How much charge puts SH¹⁶⁺'s 4fφ level at −625/72?

An electron in ℝ³ has H = −½Δ − λ(16/r_A + 1/r_B) in atomic units, with A and B fixed 1.2 apart. 4fφ is the lowest level with axial angular momentum 3. We enclose the coupling λ at which its energy is −625/72.

Bounds are rounded outwards (lower ones down, upper ones up), and the denominator ⟨P·WP⟩ is rounded down. Gaps come from the printed bounds.

Put ξ = (r_A+r_B)/1.2, η = (r_B−r_A)/1.2 and ψ = (x+iy)³e^(−2.5ξ)P(ξ,η), with AB along z. Times 2r_Ar_B, the equation becomes LP = λWP, with W = 20.4ξ + 18η ≥ 2.4 and
LP = −(ξ²−1)(P_ξξ − 5P_ξ) − 8ξ(P_ξ − 2.5P) − (1−η²)(P_ηη − 6.25P) + 8ηP_η.
L is symmetric for the weight [(ξ²−1)(1−η²)]³e^(−5ξ), under which ξ and η are independent, with ⟨ξ⟩ = 726/365, ⟨ξ²⟩ = 7633/1825, ⟨η²⟩ = 1/9, ⟨η⁴⟩ = 1/33, ⟨η⁶⟩ = 5/429, ⟨η⁸⟩ = 7/1287, ⟨η¹⁰⟩ = 7/2431 and ⟨η¹²⟩ = 7/4199.

λ is the lowest eigenvalue of this problem, and Temple's bound needs a floor ρ under the second. The values of 1/λ are the eigenvalues of the attraction relative to −½Δ + 625/72. For one charge Z they are (6/25)Z times 1/4 (once), 1/5, 1/6, …, from hydrogen's levels at m = 3. By Weyl's inequality, the sum's second is at most A's second plus B's first. So 1/λ₂ ≤ (96/25)(1/5) + (6/25)(1/4), and ρ = 250/207 will do. Adding the two top ones already gives λ ≥ 50/51.

L acts as
L(1) = 6.25 + 20ξ − 6.25η²,
L(η) = 14.25η + 20ξη − 6.25η³,
L(η²) = −2 + 24.25η² + 20ξη² − 6.25η⁴,
L(η³) = −6η + 36.25η³ + 20ξη³ − 6.25η⁵,
L(η⁴) = −12η² + 50.25η⁴ + 20ξη⁴ − 6.25η⁶,
so P = 3 + 7η + 9η² + 7η³ + 2η⁴ has LP = 0.75 + 60ξ + 57.75η + 140ξη + 175.5η² + 180ξη² + 210η³ + 140ξη³ + 44.25η⁴ + 40ξη⁴ − 43.75η⁵ − 12.5η⁶ and WP = 61.2ξ + 54η + 142.8ξη + 126η² + 183.6ξη² + 162η³ + 142.8ξη³ + 126η⁴ + 40.8ξη⁴ + 36η⁵.
Then ⟨P·LP⟩/⟨P·WP⟩ ≈ 1318.95/1316.18, the mean, is between 1.0021 and 1.0022, so λ ≤ 1.0022. The residual f = LP − WP is
0.75 − 1.2ξ + 3.75η − 2.8ξη + 49.5η² − 3.6ξη² + 48η³ − 2.8ξη³ − 81.75η⁴ − 0.8ξη⁴ − 79.75η⁵ − 12.5η⁶.
Averaged over η, f² is about 29.59 − 19.56ξ + 4.359ξ², and its exact coefficients give ⟨f²⟩ ≤ 8.92. The variance is at most ⟨f²/W⟩/⟨P·WP⟩, and W ≥ 2.4 puts that under 8.92/(2.4×1316.18) ≤ 0.00283. Temple's bound, mean − variance/(ρ − mean), is λ ≥ 1.0021 − 0.00283/(250/207 − 1.0022) ≥ 0.988.

Goerisch's device recovers what W ≥ 2.4 wastes: for any polynomial w, ⟨f²/W⟩ ≤ 2⟨fw⟩ − ⟨Ww²⟩ + ⟨(f−Ww)²⟩/2.4. From 3.72 at w = 0, the best w of degrees (0,1) in ξ and η gives 3.65 (λ ≥ 0.9886), (1,2) gives 3.22 (λ ≥ 0.9901), (1,4) gives 0.327 (λ ≥ 1.0008), (2,6) gives 0.205 (λ ≥ 1.0013) and (4,8) gives 0.200 (λ ≥ 1.0013).

At w = 0, dropping any term but the 3 from 3 + 7η + 9η² + 7η³ + 2η⁴ leaves only λ ≤ 1.08 without 7η, only λ ≤ 1.05 without 9η², [0.43, 1.02] without 7η³ and [0.949, 1.003] without 2η⁴.

Lehmann's method maximizes Temple's bound over all P of given degrees in ξ and η, still with ρ = 250/207. The small w has the same degrees as P, and the large w, which the gap refers to, one more in ξ and two more in η. Each row raises whichever degree turns out to help more.
degrees | λ ≥ (small w) | λ ≥ (large w) | λ ≤ | gap/λ | time
(0,0) | none | 0.697 | 1.118 | 42% | 2 ms
(0,1) | 0.673 | 0.976 | 1.029 | 5.3% | 3 ms
(0,2) | 0.952 | 0.996 | 1.007 | 1.1% | 5 ms
(0,3) | 0.9910 | 1.0004 | 1.0025 | 0.21% | 7 ms
(0,4) | 0.99891 | 1.00155 | 1.00197 | 0.042% | 10 ms
(0,5) | 1.00009 | 1.00172 | 1.00195 | 0.023% | 20 ms
(1,5) | 1.001734 | 1.001849 | 1.001876 | 0.0027% | 40 ms
(2,5) | 1.001812 | 1.001860 | 1.001874 | 0.0014% | 0.1 s
(2,6) | 1.0018616 | 1.0018704 | 1.0018724 | 0.00020% | 0.1 s

By scaling, charges 16 and 1 at the distance 1.2λ have the energy (−625/72)/λ². By the virial theorem, distance times energy falls as they part, so SH¹⁶⁺ at 1.2 has 4fφ above (−625/72)/1.00187 ≥ −8.665.